Glauber dynamics of the Ising antiferromagnet in a field on the two-leg ladder

Every site of the two-leg ladder (each site has 2 leg bonds and 1 rung bond) has a spin + or −. A configuration's weight has a factor 1/2 per leg bond with equal spins, 4/5 per rung bond with equal spins and 3 per +. At rate 1 each site is redrawn given the rest. Bound the generator's least nonzero decay rate Δ, for all large periodic systems whose length is a multiple of 6 cells.

All bounds and ranges are rounded outwards (lower limits down, upper ones up). The percentage width comes from the printed bounds.

Dobrushin's bound. A one-site difference between two coupled copies heals at rate 1. It spreads to a neighbour no faster than its influence, the total variation by which it changes that neighbour's law. So Δ ≥ 1 − Σ influence. Throughout, outside neighbours are treated as independent, even if shared or adjacent, which only adds cases. A site's law, as one neighbour (the partner) changes, with one row for each value of its odds:
other neighbours | odds +:− without the partner | P(+) if the partner is +, − | influence
leg bond:
leg +, rung + | 6:5 | 3/8, 12/17 | 45/136
leg +, rung − | 15:8 | 15/31, 15/19 | 180/589
leg −, rung + | 24:5 | 12/17, 48/53 | 180/901
leg −, rung − | 15:2 | 15/19, 15/16 | 45/304
rung bond:
leg ++ | 3:4 | 3/8, 15/31 | 27/248
leg +− | 3:1 | 12/17, 15/19 | 27/323
leg −− | 12:1 | 48/53, 15/16 | 27/848
Here 1 − (2·45/136 + 1·27/248) gives Δ ≥ 0.229.

Pairs. Minus the generator is a sum H of projectors hₓ = 1 − (conditional average over site x), which commute unless adjacent, so H² ≥ H + Σ{h,h′} over bonds. Also {h,h′} ≥ −c(h + h′), with c the two sites' maximal correlation given the rest. The largest distinct values:
bond | their odds without each other | joint weights | c²
leg | 6:5, 6:5 | [[36,60], [60,25]] | 2700²/(96·85·96·85) = 2025/18496
rung | 3:4, 3:4 | [[9,15], [15,16]] | 81²/(24·31·24·31) = 729/61504
So the largest c on each bond equals the largest influence, and this gains nothing on Dobrushin.

The coefficient of h may depend on the other sites, which h leaves alone. An exact check shows {h,h′} + ah + a′h′ ≥ 0 with these a, listed by the site's odds without its partner, for partner +, −:
leg bond: 6:5 → 0.29, 0.4; 15:8 → 0.27, 0.41; 24:5 → 0.19, 0.32; 15:2 → 0.14, 0.31
rung bond: 3:4 → 0.09, 0.13; 12:1 → 0.04, 0.05; 3:1 → 0.08, 0.12
Over its bonds, a site's a add up to 2·0.29 + 0.09 = 0.67 amid leg ++, rung +; 0.4 + 0.19 + 0.08 = 0.67 amid leg +−, rung +; 2·0.27 + 0.13 = 0.67 amid leg ++, rung −; 0.41 + 0.14 + 0.12 = 0.67 amid leg +−, rung −; 2·0.32 + 0.04 = 0.68 amid leg −−, rung +; 2·0.31 + 0.05 = 0.67 amid leg −−, rung −. The largest possible sum is 0.68, so Δ ≥ 0.32.

Clusters. A semidefinite program shares the products in H² among the bonds and the connected sets of k sites, so that each set's Σb{h,h′} + Σah is ≥ 0 for every boundary. Then Δ ≥ 1 − Σa, summed over the sets that contain a site.
k | shapes | boundary cases | Δ ≥ (each a constant) | Δ ≥ (each a depends on the neighbours) | unknowns in the latter | seconds
2 | 2 | 16 | 0.229 | 0.348 | 14 | 0.03
3 | 2 | 60 | 0.303 | 0.365 | 55 | 0.1
4 | 5 | 173 | 0.344 | 0.373 | 125 | 1
5 | 6 | 482 | 0.357 | 0.374 | 264 | 24
Without the positive products of non-neighbours, k = 5 gives 0.361.

Upper bound. Δ ≤ ⟨H²⟩/⟨H⟩ for any test function. Take Σεₓuₓ, with u = 1, −1 on +, − and ε alternating in sign. With dₓ = hₓuₓ, the ratio is 1 + 2Σ_bonds Re(ε*ε′)⟨dd′⟩/Σ_sites |ε|²⟨d²⟩. Each average lies between its extremes over all boundary conditions of a surrounding patch:
patch | ⟨d²⟩ | ⟨dd′⟩ leg | ⟨dd′⟩ rung | Δ ≤
6 sites (0.01 s) | 0.671 to 0.885 | 0.176 to 0.254 | 0.0547 to 0.0851 | 0.541
10 sites (0.02 s) | 0.729 to 0.802 | 0.188 to 0.215 | 0.0603 to 0.0683 | 0.456
14 sites (0.03 s) | 0.761 to 0.785 | 0.2 to 0.21 | 0.0646 to 0.0668 | 0.409
20 sites (0.7 s) | 0.77 to 0.775 | 0.202 to 0.205 | 0.0651 to 0.0656 | 0.395
Per cell, the last is 1 + (−4·0.202 − 2·0.0651)/(2·0.775). So 0.374 ≤ Δ ≤ 0.395, a width of 5.3% of the upper bound.